A one-dimensional cluster A₃B with contact forces

The real line holds three bosons A of mass 9 and one particle B of mass 2. H = Σpᵢ²/2mᵢ + Σgᵢⱼδ(xᵢ − xⱼ) over six pairs (ħ = 1), where g(AA) = −1 and g(AB) = −4. Is A₃B stable, and where is the bottom E of its spectrum?

Decimal bounds, including those on the margin of stability, are rounded outwards (lower ones down, upper ones up). Percentages come from the printed bounds.

A pair of reduced mass μ has the cusp exp(−κ|x|), with κ = −μg: κ(AA) = 1 × 9/2 = 9/2 and κ(AB) = 4 × 18/11 = 72/11. So A₂ is bound at −½ × 9/2 × 1 = −9/4 and AB is bound at −½ × 72/11 × 4 = −144/11.

Hall–Post: the internal kinetic energy is the sum of the pairs' relative ones with weights (mᵢ + mⱼ)/29, and each weight divides that pair's energy. That gives E ≥ −3 × (9/4)/(18/29) − 3 × (144/11)/(11/29) = −110751/968 ≥ −114.4122.

Barta: E is at least the least Hψ/ψ of any positive ψ. The product ψ of the six cusps cancels every δ, and decays in each gap at the rate a = Σκ of the pairs spanning it. With vᵢ = −∂ᵢ ln ψ/mᵢ, the two orderings up to reflection have
ordering | a | v | Hψ/ψ = −Σ½mv² | probability
AAAB | 171/11, 243/11, 216/11 | −19/11, −8/11, 3/11, 108/11 | −3249/242 − 288/121 − 81/242 − 11664/121 = −13617/121 | 19/43
AABA | 171/11, 243/11, 171/11 | −19/11, −8/11, 36/11, 19/11 | −3249/242 − 288/121 − 1296/121 − 3249/242 = −4833/121 | 24/43
The least value, in AAAB, proves E ≥ −13617/121 ≥ −112.5372. The probabilities go as 1/Πa, and averaging gives E ≤ −34065/473 ≤ −72.0190.

The v need not be a gradient. Squaring ∂ᵢ + mᵢvᵢ proves E ≥ −max Σ½mv² whenever the separation speeds of two neighbours, before and after their exchange, add up to at least −2g: 2 for AA and 8 for AB. The optimum rounds to this, with v reversed and negated in mirror images.
ordering | v | Σ½mv²
AAAB | −1.6, −0.6, 0.4, 8.09 | 79.3081
AABA | −2.3, −1.3, 2.7, 3.01 | 79.47045
In AAAB, for instance, AA has 2 × 1 = 2 and AB has 7.69 + 0.31 = 8 with AABA. Hence E ≥ −79.47045.

For an upper bound, let the rate in a gap depend freely on the two groups that it separates: a = 19.2 for A–A₂B, 17 for B–A₃ and 24.8 for A₂–AB.
ordering | probability | v | Σ½mv² | contacts Σga
AAAB | 0.5304 | −32/15, −28/45, 13/15, 8.5 | 97.85 | −19.2 − 24.8 − 68 = −112
AABA | 0.4696 | −32/15, −28/45, 2.8, 32/15 | 50.54 | −19.2 − 99.2 − 76.8 = −195.2
The unrounded entries give E ≤ −75.4370, and sums of 3, 8 and 24 such functions, with identical particles told apart and then symmetrized, give −76.0302, −76.3600 and −76.4212 (1.3 s).

Against E ≤ −76.4212, relative gaps are 50% for Hall–Post, 47% for Barta and 3.9% for the unrounded v, whose bound is −79.3689 (9 ms). Uncertified, the optimum's multipliers (and the trial state) give probability 0.625 (0.556) to AAAB and 0.375 (0.444) to AABA, while ⟨δ⟩ is 9.71 (10.53) for AA and 10.80 (10.10) for AB.

The same bound on the fragments gives thresholds of at least −39.2490 for A + A₂B, −675/44 for A₂ + AB and −9 for B + A₃. So A₃B is stable, by at least 37.1722, or about 49% of |E|.